Entropy of ternary arrays with restricted plaquette sums

Each site of the infinite square lattice holds 0, 1 or 2, and every 2×2 block must sum to 1, 2, 3, 4 or 5. All such arrays have weight 1. Bound κ = lim Z^(1/N), where Z sums these weights on a rectangle of N sites with free boundaries. The entropy per site is ln κ.

Bounds are rounded outwards (lower ones down, upper ones up), and the gaps between them come from the printed numbers.

Let λₙ and μₙ be the growth factors of Z per row on an open strip and on a cylinder, with rows of n sites. Building Z column by column instead uses a matrix S that is symmetric, because the weights are mirror symmetric. Rayleigh's principle for S, with half of a strip as trial vector, gives κ^(n−m) ≥ λₙ/λₘ for odd m < n, and tr Sⁿ gives κⁿ ≤ μₙ for even n (Calkin–Wilf).

Each growth factor is the top eigenvalue of a transfer matrix T. Rows equivalent under spatial symmetry form one class, as do those joined by a slash, which continue alike. Entry (i, j) sums the weights of all rows of class j that can follow one of class i. Rows that are forbidden, or that nothing can follow, are left out.

Strip of 1, on 0, 1, 2: T = [1 1 1; 1 1 1; 1 1 1], so λ₁ = 3.
Strip of 2, on 00, 01, 02/11, 12, 22: T = [0 2 3 2 1; 1 2 3 2 1; 1 2 3 2 0; 1 2 3 0 0; 1 2 0 0 0] has the characteristic factor x⁴ − 7x³ − 6x² + 9x + 6, so λ₂ ≈ 7.6189. Closing it changes nothing, so μ₂ = λ₂.
Strip of 3, on 000, 001, 002, 010/101, 011/102, 012, 020/111/202, 021/112, 022, 121/212, 122, 222: T = [0 0 0 2 4 2 3 4 2 2 2 1; 0 1 1 2 4 2 3 4 2 2 2 1; 0 1 1 2 4 2 3 4 1 2 1 0; 1 2 2 2 4 2 3 4 2 2 2 1; 1 2 2 2 4 2 3 4 1 2 1 0; 1 2 2 2 4 1 3 2 1 0 0 0; 1 2 2 2 4 2 3 4 0 2 0 0; 1 2 2 2 4 1 3 2 0 0 0 0; 1 2 1 2 2 1 0 0 0 0 0 0; 1 2 2 2 4 0 3 0 0 0 0 0; 1 2 1 2 2 0 0 0 0 0 0 0; 1 2 0 2 0 0 0 0 0 0 0 0] maps (46, 51, 48, 58, 55, 44, 53, 43, 23, 37, 21, 13) to (930, 1029, 972, 1174, 1117, 892, 1073, 869, 466, 739, 422, 264), so 739/37 ≤ λ₃ ≤ 1117/55. Numerically, λ₃ ≈ 20.234.
Cylinder of 3, on 000, 001, 002, 011, 012, 022, 111, 112, 122, 222: T = [0 0 0 3 6 3 1 3 3 1; 0 2 2 3 6 3 1 3 3 1; 0 2 2 3 6 1 1 3 1 0; 1 3 3 3 6 2 1 3 2 0; 1 3 3 3 4 1 1 1 0 0; 1 3 1 2 2 0 0 0 0 0; 1 3 3 3 6 0 1 3 0 0; 1 3 3 3 2 0 1 0 0 0; 1 3 1 2 0 0 0 0 0 0; 1 3 0 0 0 0 0 0 0 0] maps (23, 29, 26, 32, 25, 14, 29, 20, 11, 6) to (416, 526, 470, 573, 447, 250, 523, 363, 200, 110), so 250/14 ≤ μ₃ ≤ 110/6. Numerically, μ₃ ≈ 18.002.
Cylinder of 4, on 0000, 0001, 0002, 0011, 0012, 0022, 0101, 0102/0111, 0112, 0121, 0122, 0202/1111, 0212/1112, 0222, 1122, 1212, 1222, 2222: T = [0 0 0 0 0 0 2 8 8 4 8 3 8 4 4 2 4 1; 0 1 1 2 4 2 2 8 8 4 8 3 8 4 4 2 4 1; 0 1 1 2 4 2 2 8 8 4 4 3 8 1 2 2 1 0; 0 2 2 3 6 3 2 8 8 4 6 3 8 2 3 2 2 0; 0 2 2 3 6 2 2 8 6 2 3 3 4 1 1 0 0 0; 0 2 2 3 4 1 2 4 2 2 2 0 0 0 0 0 0 0; 1 4 4 4 8 4 2 8 8 4 8 3 8 4 4 2 4 1; 1 4 4 4 8 2 2 8 8 4 4 3 8 1 2 2 1 0; 1 4 4 4 6 1 2 8 6 2 2 3 4 0 1 0 0 0; 1 4 4 4 4 2 2 8 4 1 2 3 2 1 0 0 0 0; 1 4 2 3 3 1 2 4 2 1 1 0 0 0 0 0 0 0; 1 4 4 4 8 0 2 8 8 4 0 3 8 0 0 2 0 0; 1 4 4 4 4 0 2 8 4 1 0 3 2 0 0 0 0 0; 1 4 1 2 2 0 2 2 0 1 0 0 0 0 0 0 0 0; 1 4 2 3 2 0 2 4 2 0 0 0 0 0 0 0 0 0; 1 4 4 4 0 0 2 8 0 0 0 3 0 0 0 0 0 0; 1 4 1 2 0 0 2 2 0 0 0 0 0 0 0 0 0 0; 1 4 0 0 0 0 2 0 0 0 0 0 0 0 0 0 0 0] maps (16, 20, 18, 21, 16, 9, 25, 23, 18, 16, 9, 21, 15, 6, 8, 11, 5, 3) to (798, 960, 872, 1009, 791, 440, 1214, 1108, 880, 773, 455, 1027, 731, 300, 405, 549, 252, 146), so 960/20 ≤ μ₄ ≤ 405/8. Numerically, μ₄ ≈ 48.690.

Each eigenvalue lies between a Rayleigh quotient and the largest ratio (Tv)ᵢ/vᵢ of a positive vector (Collatz–Wielandt), and what follows uses those enclosures unrounded, or the exact values. The table takes the best m, and gives the least gap so far in ln κ over the entropy, Δ ≈ 0.970 per site.
n | m | κ ≥ | κ ≤ | gap/Δ | time
2 | 1 | 2.5396 | 2.7603 | 8.6% | <0.01 s
3 | 1 | 2.5970 | – | 6.3% | <0.01 s
4 | 3 | 2.6298 | 2.6416 | 0.46% | <0.01 s
5 | 3 | 2.6348 | – | 0.27% | <0.01 s
6 | 5 | 2.6365 | 2.6377 | 0.047% | 0.01 s
7 | 5 | 2.63713 | – | 0.022% | <0.01 s
8 | 7 | 2.63731 | 2.63745 | 0.0055% | 0.09 s
9 | 7 | 2.637388 | – | 0.0024% | 0.08 s
10 | 9 | 2.637409 | 2.637425 | 0.00063% | 1 s
11 | 9 | 2.6374180 | – | 0.00027% | 1 s
12 | 11 | 2.6374206 | 2.6374224 | 7.0×10⁻⁵% | 11 s

Parity matters here: λ₃/λ₂ = 2.656 exceeds κ and μ₃^(1/3) = 2.621 is below κ. The trial vector may also weight the states 0, 1, 2 along each side of the strip: (3, 3, 2) lifts √(λ₃/λ₁) from 2.5970 to 2.6260, and (3, 4, 2) lifts √(λ₅/λ₃) from 2.634810 to 2.637359.

Altogether 0.96980139 ≤ ln κ ≤ 0.96980208. With activities exp(∓0.002) for state 2, μ₁₂ gives κ ≤ 2.6363343 and κ ≤ 2.6385120. By convexity, with κ ≥ 2.6374206, its share ρ of the sites obeys 0.20598 ≤ ρ ≤ 0.20687.